An electron in a layer with an electric field: local-energy bounds

In effective atomic units, H = −½ d²/dz² + 5z acts in the 1D continuum region 0 < z < 1, with ψ = 0 on both walls. The electric force is 5, towards the left wall. Bound E, the lowest level, from both sides.

Bounds, including intermediate ones, are rounded outwards (lower ones down, upper ones up). Gaps and shortfalls come from the printed numbers.

Since 5z ≥ 0, and the lowest level without it is at least 4.934, E ≥ 4.934.

Put z = x and write ψ = f(x). On 0 < x < 1,
  Hf = [−f″ + 10x f]/2.
The boundary conditions are f(0) = 0 and f(1) = 0. If f > 0 inside, E lies between the extremes of the local energy e = Hf/f (Barta). For e to stay finite, f needs f″(0) = 0 and f″(1) = 0.

Degree 4 allows:
  f = x(1 − x)(1 + x − x²) = x − 2x³ + x⁴,
  f′ = 1 − 6x² + 4x³,
  f″ = −12x + 12x²,
  2·Hf = 12x − 2x² − 20x⁴ + 10x⁵,
  e = (6 + 5x + 5x² − 5x³)/(1 + x − x²).
Expand both polynomials in x^j(1 − x)^(3 − j):
j | numerator | denominator | ratio
0 | 6 | 1 | 6.00
1 | 23 | 4 | 5.75
2 | 33 | 4 | 8.25
3 | 11 | 1 | 11.00
The denominators are positive, so f has no other zero and e is a weighted mean of the ratios. Rows 1 and 3 prove 5.75 ≤ E ≤ 11.00.

Degree 8 does better:
  f = x(1 − x)(18 + 18x − 26x² − 13x³ + 28x⁴ − 13x⁵ + 2x⁶) = 18x − 44x³ + 13x⁴ + 41x⁵ − 41x⁶ + 15x⁷ − 2x⁸,
  f′ = 18 − 132x² + 52x³ + 205x⁴ − 246x⁵ + 105x⁶ − 16x⁷,
  f″ = −264x + 156x² + 820x³ − 1230x⁴ + 630x⁵ − 112x⁶,
  2·Hf = 264x + 24x² − 820x³ + 790x⁴ − 500x⁵ + 522x⁶ − 410x⁷ + 150x⁸ − 20x⁹,
  e = (132 + 144x − 266x² + 129x³ − 121x⁴ + 140x⁵ − 65x⁶ + 10x⁷)/(18 + 18x − 26x² − 13x³ + 28x⁴ − 13x⁵ + 2x⁶).
Expand both polynomials in x^j(1 − x)^(7 − j):
j | numerator | denominator | ratio
0 | 132 | 18 | 7.3333
1 | 1068 | 144 | 7.4167
2 | 3370 | 460 | 7.3261
3 | 5579 | 757 | 7.3699
4 | 5235 | 706 | 7.4150
5 | 2823 | 381 | 7.4094
6 | 826 | 112 | 7.3750
7 | 103 | 14 | 7.3571
Rows 2 and 1, rounded outwards, prove 7.3260 ≤ E ≤ 7.4167. Subdivision sharpens that to 7.3333 ≤ E ≤ 7.3931, with e least at x = 0.

The next level is Δ ≈ 14.9 higher. Polynomials fitted to flatten e about a numerical solution's energy, checked exactly, give:
degree | lower | upper | gap/Δ | seconds
6 | 7.16 | 7.64 | 0.032 | 0.009
8 | 7.373 | 7.387 | 9.4e-4 | 0.01
10 | 7.380015 | 7.380085 | 4.7e-6 | 0.01
12 | 7.3800472 | 7.3800521 | 3.3e-7 | 0.02

At E ≈ 7.380 the eigenfunction's series begins x − 2.46x³ + 0.833x⁴ + 1.82x⁵, and f/18 begins x − 2.44x³ + 0.722x⁴ + 2.28x⁵. The printed f of degree 8 has ⟨z⟩ ≈ 0.4783, against 0.4781 for the eigenfunction (both uncertified). Its bounds are 0.0040 Δ apart, while its mean energy is only 3.1e-7 Δ above E (from unrounded values). The comparison bound falls short of the best upper bound by 0.16 Δ (potential's minimum).

Local-energy bounds on the same level with ∂ψ/∂z = −σψ at z = 1:
σ | lower | upper
0 | 4.633 | 4.634
1 | 5.261 | 5.262
10 | 6.753 | 6.754
∞ (ψ = 0) | 7.380 | 7.381